Diamagnetism and the Landau bound combined

(a) A particle in the plane has H = Π² + V, where Π = p − A and ħ = 2m = 1. The field curl A is B = 3r² + 4, and V = 4r² − 1/(2r). Enclose its lowest energy E₀ over all angular momenta.
(b) As in (a), with V = 4r² − 1/r.

Bounds are rounded outwards (lower ones down, upper ones up). Gaps and percentages come from the rounded numbers as printed.

(a) As [Π₁, Π₂] = iB, Π² − B is a square. By the diamagnetic inequality also Π² ≥ div W − W² for any radial field W, with div W = W′ + W/r. Mixing them in shares θ and 1 − θ gives H ≥ U = V + θB + (1 − θ)(div W − W²).

θ = 0 with W = 3r/2 + 1/2 has
  U = 4r² − 1/(2r) + (−9r²/4 − 3r/2 + 11/4 + 1/(2r)) = 7r²/4 − 3r/2 + 11/4
  U − 17/7 = 7r²/4 − 3r/2 + 9/28 = (7/4)(r − 3/7)² ≥ 0
so E₀ ≥ 17/7 > 2.428.

θ = 1/2 with W = 5r/2 + 1 has
  U = 4r² − 1/(2r) + (1/2)(3r² + 4) + (1/2)(−25r²/4 − 5r + 4 + 1/r) = 19r²/8 − 5r/2 + 4
  U − 10/3 = 19r²/8 − 5r/2 + 2/3 = (19/8)(r − 10/19)² + 1/114 ≥ 0
so E₀ ≥ 10/3 > 3.333.

Upper bound. Take A azimuthal, of size 3r³/4 + 2r. Radial states see the potential 9r⁶/16 + 3r⁴ + 8r² − 1/(2r). The state ψ = e^(−a²r²/2) has ⟨rⁿ⁺²⟩/⟨rⁿ⟩ = (n + 2)/(2a²) and ⟨r⟩ = √π/(2a), and kinetic energy a². So ⟨H⟩ = a² + 27/(8a⁶) + 6/a⁴ + 8/a² − √π·a/2, which has a minimum near a = 1.97, and a = 2 gives E₀ ≤ 4 + 27/512 + 3/8 + 2 − √π = 3291/512 − √π < 4.656.

So 3.333 ≤ E₀ ≤ 4.656, a gap of 24% of ⟨Π²⟩ (5.41). Numerically (uncertified) E₀ ≈ 4.6264. On the same scale the lower bounds 2.428 and 3.333 miss it by 41% and 24%, and the upper by 0.55%.

(b) θ = 0 with W = 3r/2 + 1 has
  U = 4r² − 1/r + (−9r²/4 − 3r + 2 + 1/r) = 7r²/4 − 3r + 2
  U − 5/7 = 7r²/4 − 3r + 9/7 = (7/4)(r − 6/7)² ≥ 0
so E₀ ≥ 5/7 > 0.71.

θ = 1/3 with W = 3r/2 + 3/2 has
  U = 4r² − 1/r + (1/3)(3r² + 4) + (2/3)(−9r²/4 − 9r/2 + 3/4 + 3/(2r)) = 7r²/2 − 3r + 11/6
  U − 7/6 = 7r²/2 − 3r + 2/3 = (7/2)(r − 3/7)² + 1/42 ≥ 0
so E₀ ≥ 7/6 > 1.16.

Upper bound. Take A azimuthal, of size 3r³/4 + 2r. Radial states see the potential 9r⁶/16 + 3r⁴ + 8r² − 1/r. The state ψ = e^(−a²r²/2) has ⟨rⁿ⁺²⟩/⟨rⁿ⟩ = (n + 2)/(2a²) and ⟨r⟩ = √π/(2a), and kinetic energy a². So ⟨H⟩ = a² + 27/(8a⁶) + 6/a⁴ + 8/a² − √π·a, which has a minimum near a = 2.10, and a = 2 gives E₀ ≤ 4 + 27/512 + 3/8 + 2 − 2√π = 3291/512 − 2√π < 2.89.

So 1.16 ≤ E₀ ≤ 2.89, a gap of 29% of ⟨Π²⟩ (5.87). Numerically (uncertified) E₀ ≈ 2.713. On the same scale the lower bounds 0.71 and 1.16 miss it by 34% and 26%, and the upper by 3.0%.